Temple and Schur bounds for Fe₄ as a butterfly

All 4 sites are Fe³⁺ (s = 5/2). H = Σ J Sᵢ·Sⱼ over 5 bonds (model values, cm⁻¹):
J = 70 on 1–4
J = 60 on 2–3
J = 50 on 1–3
J = 34 on 1–2
J = 30 on 2–4
Bound E(S), the lowest energy of total spin S, and find the ground state's spin.

Bounds are rounded outwards (lower ones down, upper ones up), and the squared elements w and the terms of Schur's sum are rounded up. Errors and differences come from the printed numbers.

With S(…) summing spins, H is H₀ = 50 S₁·S(3,4) + 34 S(1,3,4)·S₂ plus V = 20 S₁·S₄ + 26 S₂·S₃ − 4 S₂·S₄. If S(3,4) and S(1,3,4) have spins a and b, H₀ has Kambe's levels ε = −25 a(a+1) + 8 b(b+1) + 17 S(S+1) − 367.5. Piece by piece,
  20 S₁·S₄ ≥ −20×(5/2)×(5/2 + 1) = −175
  26 S₂·S₃ ≥ −26×(5/2)×(5/2 + 1) = −227.5
  −4 S₂·S₄ ≥ −4×(5/2)×(5/2) = −25
So V ≥ −175 − 227.5 − 25 = −427.5.

By Weyl, a sector's nth level is at least its nth ε − 427.5; ρ is this bound for n = 2. Its first Kambe state has ⟨H⟩ = η ≥ E, where each bond of V adds J × projection factors × the dot product of the groups it joins. V's squared elements w to other states follow from 6j symbols, and only nonzero ones are listed. Temple gives E ≥ η − Σw/(ρ − η) if η < ρ. The Schur complement gives E ≥ L if L < ρ and Σ w/(ε − 427.5 − L) ≤ η − L.

S = 0, 6 multiplets: (a, b) = (5, 5/2) at ε = −1047.5, (4, 5/2) at −797.5, (3, 5/2) at −597.5, (2, 5/2) at −447.5, …
  η = −1047.5 + 20×(1/2)×(−15) + 26×(6/7)×(−35/4) − 4×(6/7)×(−35/4) = −1362.5, and ρ = −1225.
  To (4, 5/2) at −797.5: w = (20 + 26 + 4)²×275/144 < 4775
  Temple: E ≥ −1362.5 − 4775/137.5 ≥ −1397.3.
  Schur: L = −1391.3 works, as 4775/166.3 ≤ 28.72 ≤ 28.8.

S = 1, 15 multiplets: (a, b) = (5, 5/2) at ε = −1013.5, (5, 7/2) at −957.5, (4, 3/2) at −803.5, (4, 5/2) at −763.5, …
  η = −1013.5 + 20×(1/2)×(−15) + 26×(6/7)×(−31/4) − 4×(6/7)×(−31/4) = −18335/14, between −1309.65 and −1309.64, and ρ = −1385.
  To (5, 7/2) at −957.5: w = (26 − 4)²×75/98 < 370.5
  To (4, 3/2) at −803.5: w = (26 + 4)²×77/54 < 1284
  To (4, 5/2) at −763.5: w = (35×20 + 31×26 + 31×4)²×11/7056 < 4142
  To (4, 7/2) at −707.5: w = (26 + 4)²×25/2646 < 8.504
  Temple fails, as η ≥ ρ.
  Schur: L = −1392 works, as 370.5/7 + 1284/161 + 4142/201 + 8.504/257 ≤ 52.93 + 7.98 + 20.61 + 0.04 = 81.56 ≤ 82.35.

S = 2, 21 multiplets: (a, b) = (5, 5/2) at ε = −945.5, (5, 7/2) at −889.5, (5, 9/2) at −817.5, (4, 3/2) at −735.5, …
  η = −945.5 + 20×(1/2)×(−15) + 26×(6/7)×(−23/4) − 4×(6/7)×(−23/4) = −16855/14, between −1203.93 and −1203.92, and ρ = −1317.
  To (5, 7/2) at −889.5: w = (26 − 4)²×405/196 < 1001
  To (4, 3/2) at −735.5: w = (26 + 4)²×11/3 = 3300
  To (4, 5/2) at −695.5: w = (35×20 + 23×26 + 23×4)²×11/7056 < 3013
  To (4, 7/2) at −639.5: w = (26 + 4)²×5/196 < 22.96
  Temple fails, as η ≥ ρ.
  Schur: L = −1328.2 works, as 1001/11.2 + 3300/165.2 + 3013/205.2 + 22.96/261.2 ≤ 89.38 + 19.98 + 14.69 + 0.09 = 124.14 ≤ 124.27.

Diagonalization certifies −1376.4114 ≤ E(0) ≤ −1376.4113. Errors from that upper end, relative to η − E ≈ −1362.5 + 1376.4113 = 13.9113, with Schur and Ritz keeping the lowest Kambe states exactly:
  Weyl: ≥ −1475 (709%)
  Temple: ≥ −1397.3 (150%)
  1 state: ≥ −1391.3 (107%), ≤ −1362.5 (100%)
  2 states: ≥ −1377.21 (5.7%), ≤ −1375.47 (6.8%)
  3 states: ≥ −1376.450 (0.28%), ≤ −1376.356 (0.40%)
  5 states: ≥ −1376.4115 (<0.01%), ≤ −1376.4111 (<0.01%)
Second-order perturbation theory, −1362.5 − 4775/250 ≈ −1381.6, is too low by 37% of η − E.

For other spins Weyl gives E(3) ≥ −1271 from (5, 5/2), E(4) ≥ −1135 from (5, 5/2), E(5) ≥ −965 from (5, 5/2), and no less for the rest. That leaves S = 0 and 1 open. With every sector diagonalized, E(0) ≤ −1376.4113 and any other spin has E ≥ −1328.28, so 0 is lowest, by at least 48.1313 cm⁻¹.